Exactly solvable pieces for the spin-1/2 Heisenberg model on the bilayer martini lattice, J = (−1, 1, −1, 1/2)

Spins 1/2 sit on the infinite bilayer martini lattice. Its 2D cell has eight sites (A1 to A6, B1, B2), and B1(0,−1) is B1 shifted by (0,−1) cells. Each cell's 16 bonds form four symmetry classes:
class 1, J₁ = −1: A1–A2, A1–A4, A2–A4, A3–A5, A3–A6, A5–A6 (in a layer, making triangles)
class 2, J₂ = 1: A1–B1(0,−1), A2–B1(−1,0), A3–B2(−1,0), A4–B1, A5–B2, A6–B2(0,−1) (in a layer, making three-arm stars)
class 3, J₃ = −1: A1–A6, A2–A3, A4–A5 (rungs, making dimers)
class 4, J₄ = 1/2: B1–B2 (rungs, making dimers)
H = Σ J Sᵢ·Sⱼ counts each bond once, with ħ = 1. Bound the ground-state energy per site, e.

Decimal bounds are rounded outwards (lower ones down, upper ones up). Gaps and percentages come from the printed numbers.

Let cₖ be the mean of ⟨S·S⟩ over class k. The classes have 3/4, 3/4, 3/8 and 1/8 bonds per site, so e = −(3/4)c₁ + (3/4)c₂ − (3/8)c₃ + (1/16)c₄. An operator inequality on a small piece, averaged over its symmetry copies, constrains c₁, c₂, c₃ and c₄ in any state. Minimizing e under such constraints gives a lower bound. A piece's sites are numbered as listed, and a sum of spins shares its letter with its quantum number.

Single bonds allow −3/4 ≤ c₁, c₂, c₃, c₄ ≤ 1/4, so e ≥ −57/64, with the optimum c = (1/4, −3/4, 1/4, −3/4).

Stars.
(a) On the three-arm star {B1, A4, A1(0,1), A2(1,0)}, K = S₂+S₃+S₄ and T = S₁+K give S₁·K = (1/2)T(T+1) − (1/2)K(K+1) − 3/8, with minimum −5/4 at (K, T) = (3/2, 1) (next −3/4 at (1/2, 0), then 1/4 at (1/2, 1)). Its three bonds of class 2 give 3c₂ ≥ −5/4, which the last optimum's −9/4 violates.
(b) On the four-arm star {B1, A4, B2, A1(0,1), A2(1,0)}, K = S₂+S₃+S₄+S₅ and T = S₁+K give S₁·K = (1/2)T(T+1) − (1/2)K(K+1) − 3/8, with minimum −3/2 at (K, T) = (2, 3/2) (next −1 at (1, 1/2), then 0 at (0, 1/2)). Its bonds 1–2, 1–4, 1–5 (class 2) and 1–3 (class 4) give 3c₂ + c₄ ≥ −3/2, which the last optimum's −3 violates.
By c₁ ≤ 1/4, c₃ ≤ 1/4, (a) and (b), e = (3/4)(−c₁) + (3/8)(−c₃) + (3/16)(3c₂) + (1/16)(3c₂ + c₄) ≥ −3/16 − 3/32 − 15/64 − 3/32 = −39/64, now at c = (1/4, −5/12, 1/4, −1/4).

Simplices gain nothing, as c = (1/4, −5/12, 1/4, −1/4) still satisfies the one inequality kept for these pieces: 3c₁ ≥ −3/4, from equal weights on the triangle {A1, A2, A4}.

Complete multipartite pieces gain nothing, as c = (1/4, −5/12, 1/4, −1/4) still satisfies both inequalities kept for these pieces: 2c₁ + 2c₃ ≥ −2, from equal weights on the square {A1, A3, A2, A6} (opposite corners first); and 2c₂ + c₃ + c₄ ≥ −2, from equal weights on the square {A1, B2(0,−1), A6, B1(0,−1)} (opposite corners first).

Pieces with weighted inner bonds gain nothing, as c = (1/4, −5/12, 1/4, −1/4) still satisfies all 7 inequalities kept for these pieces, which aren't listed here.

Trial states give upper bounds.
Put B1 and B2 down and A1, A2, A3, A4, A5 and A6 up in every cell. Then 0 of 6, 6 of 6, 0 of 3 and 0 of 1 bonds are antiparallel, so c = (1/4, −1/4, 1/4, 1/4) and e ≤ −29/64 < −0.4531.
On each antiparallel bond, with i up and j down, now apply exp(−2iθ SˣᵢSʸⱼ), and write s = sin θ, u = cos θ. These gates commute, and a partner of spin S shortens a site's mean spin by u^(2S). Summing 2S over a site's partners gives m = 1 (A1, A2, A3, A4, A5, A6) and 3 (B1, B2). With g = uᵐ⁻¹, a gated bond's ⟨S·S⟩ is multiplied by gᵢgⱼ + s(gᵢ + gⱼ), and any other's by u^(2S) for each partner that its ends don't share:
  c₁ = (1/4)u²
  c₂ = −(1/4)u² − (1/4)s − (1/4)su²
  c₃ = (1/4)u²
  c₄ = (1/4)u⁶
At s = 0.35, c ≈ (0.21937, −0.38366, 0.21937, 0.16892) and e ≤ −0.5239.

Each row keeps the pieces above it, except in the last column. Gaps run from the exact fractions above to the −0.5239 of the gated state, relative to its magnitude.
pieces added | inequalities kept for these pieces (the strongest for each left side) | e ≥ | gap | e ≥ from these and single bonds
single bonds | 8 | −0.8907 | 70% | −0.8907
stars | 12 | −0.6094 | 16% | −0.6094
simplices | 1 | −0.6094 | 16% | −0.8907
complete multipartite pieces | 2 | −0.6094 | 16% | −0.8907
pieces with weighted inner bonds | 7 | −0.6094 | 16% | −0.8907
Of the inequalities kept in all rows together, 17 aren't printed above, as no bound in the table needs them.

So −0.6094 ≤ e ≤ −0.5239. The gated state leaves slack 0.0306 in c₁ ≤ 1/4, 0.0306 in c₃ ≤ 1/4, 0.0990 in (a) and 0.5179 in (b). Multiplied by 3/4, 3/8, 3/16 and 1/16, that is 27%, 13%, 22% and 38% of the gap of 0.0855. With e ≤ −0.5239, single bonds and the lettered inequalities force c₁ ≥ 0.136; −0.417 ≤ c₂ ≤ −0.264; c₃ ≥ 0.022; c₄ ≥ −0.706. Separable pairs have c₂ ≥ −1/4, so there are entangled bonds in class 2.

Varying J₂ alone needs no new inequality. The bound is then a broken line:
J₂ | optimal c | e ≥
0 to 1/4 | (1/4, −1/4, 1/4, −3/4) | −21/64 − (3/16)J₂
1/4 to 2 | (1/4, −5/12, 1/4, −1/4) | −19/64 − (5/16)J₂